An electron in a disc with a magnetic field: Temple and Lehmann bounds

In effective atomic units, H = ½(−i∇ + A)² acts in the 2D continuum region r < 1, with ψ = 0 at r = 1. The vector potential A_φ = r describes a uniform field B = 2. States go as e^(imφ). Enclose E, the second level with m = −1. Levels are counted within that sector.

Bounds, including intermediate ones, are rounded outwards (lower ones down, upper ones up). Gaps and percentages come from the printed numbers.

If E < ρ ≤ E₃, the third level, then (H − E)(H − ρ) ≥ 0. That gives Temple's E ≥ ⟨H⟩ − variance/(ρ − ⟨H⟩) whenever ⟨H⟩ < ρ. Here ½(m/r + A_φ)² = 0.5/r² − 1 + ½r². Since −1 + ½r² ≥ −1, and the third level without it is at least 51.74, E₃ ≥ 50.74. Rounding down, take ρ = 50.

Put r = x and write the radial function as r f(x). On 0 < x < 1,
  Hf = [−x f″ − 3f′ − (2x − x³)f]/(2x).
The measure is x³ dx, and f needs f(1) = 0. The first three basis functions are
  f₁ = 1 − x²,  Hf₁ = 3 + (3/2)x² − ½x⁴
  f₂ = x² − x⁴,  Hf₂ = −4 + 11x² + (3/2)x⁴ − ½x⁶
  f₃ = x⁴ − x⁶,  Hf₃ = −12x² + 23x⁴ + (3/2)x⁶ − ½x⁸
i, j | ⟨fᵢ, fⱼ⟩ | ⟨fᵢ, Hfⱼ⟩ | ⟨Hfᵢ, Hfⱼ⟩
1, 1 | 1/24 | 3/10 | 1693/480
1, 2 | 1/60 | 37/240 | 531/140
2, 2 | 1/120 | 107/840 | 39229/6720
1, 3 | 1/120 | 79/840 | 5225/1344
2, 3 | 1/210 | 65/672 | 67367/10080
3, 3 | 1/336 | 211/2520 | 3719/448

The 2×2 secular equation 28ε² − 1076ε + 5825 = 0 has roots 6.5197 and 31.909 (rounded up), so E ≤ 31.909. Lehmann's vector, which maximizes the Temple bound, is near
  f = 2f₁ − f₂ = 2 − 3x² + x⁴,
  Hf = 10 − 8x² − (5/2)x⁴ + ½x⁶,
with ⟨H⟩ = 597/91 ≈ 6.5604 and variance 1.033. Subtracting 1.033/43.44 ≈ 0.0238 gives E ≥ 6.5366.
The 3×3 secular equation 168ε³ − 19768ε² + 475853ε − 2305724 = 0 has roots 6.5073, 24.275 and 86.885 (rounded up), so E ≤ 24.275. Lehmann's vector is near
  f = 4f₁ − 15f₂ + 9f₃ = 4 − 19x² + 24x⁴ − 9x⁶,
  Hf = 72 − 267x² + (365/2)x⁴ + 21x⁶ − (9/2)x⁸,
with ⟨H⟩ = 4029/163 ≈ 24.72 and variance 34.31. Subtracting 34.31/25.28 ≈ 1.36 gives E ≥ 23.36.

More polynomials close the gap, which is given relative to Δ = E₃ − E ≈ 27.1:
functions | Ritz upper | Temple with Ritz's vector | Lehmann lower | gap/Δ | seconds
2 | 32 | −26 | 6 | 0.96 | 0.002
3 | 24.28 | 19.69 | 23.41 | 0.032 | 0.003
4 | 23.791 | 23.506 | 23.768 | 8.5e-4 | 0.006
5 | 23.77620 | 23.76988 | 23.77563 | 2.1e-5 | 0.008
7 | 23.776010000 | 23.776009690 | 23.776009943 | 2.1e-9 | 0.01

The lower bound that each floor gives, with three functions (the last is min Hψ/ψ for a polynomial with two nodes):
floor | ρ | Lehmann
potential's minimum | 50.74 | 23.452
local energy | 50.9 | 23.460
At ρ = 50, raising the lower bound from 23.41 to 23.776009943 closes 42% of the 3-function gap.

Local-energy bounds on the lowest level at five values of m:
m | lower | upper
1 | 8.507 | 8.508
0 | 2.999 | 3.001
−1 | 6.507 | 6.508
−2 | 11.391 | 11.392
−3 | 17.585 | 17.586
So E lies above the lowest levels of m = 1, 0, −1, −2 and −3.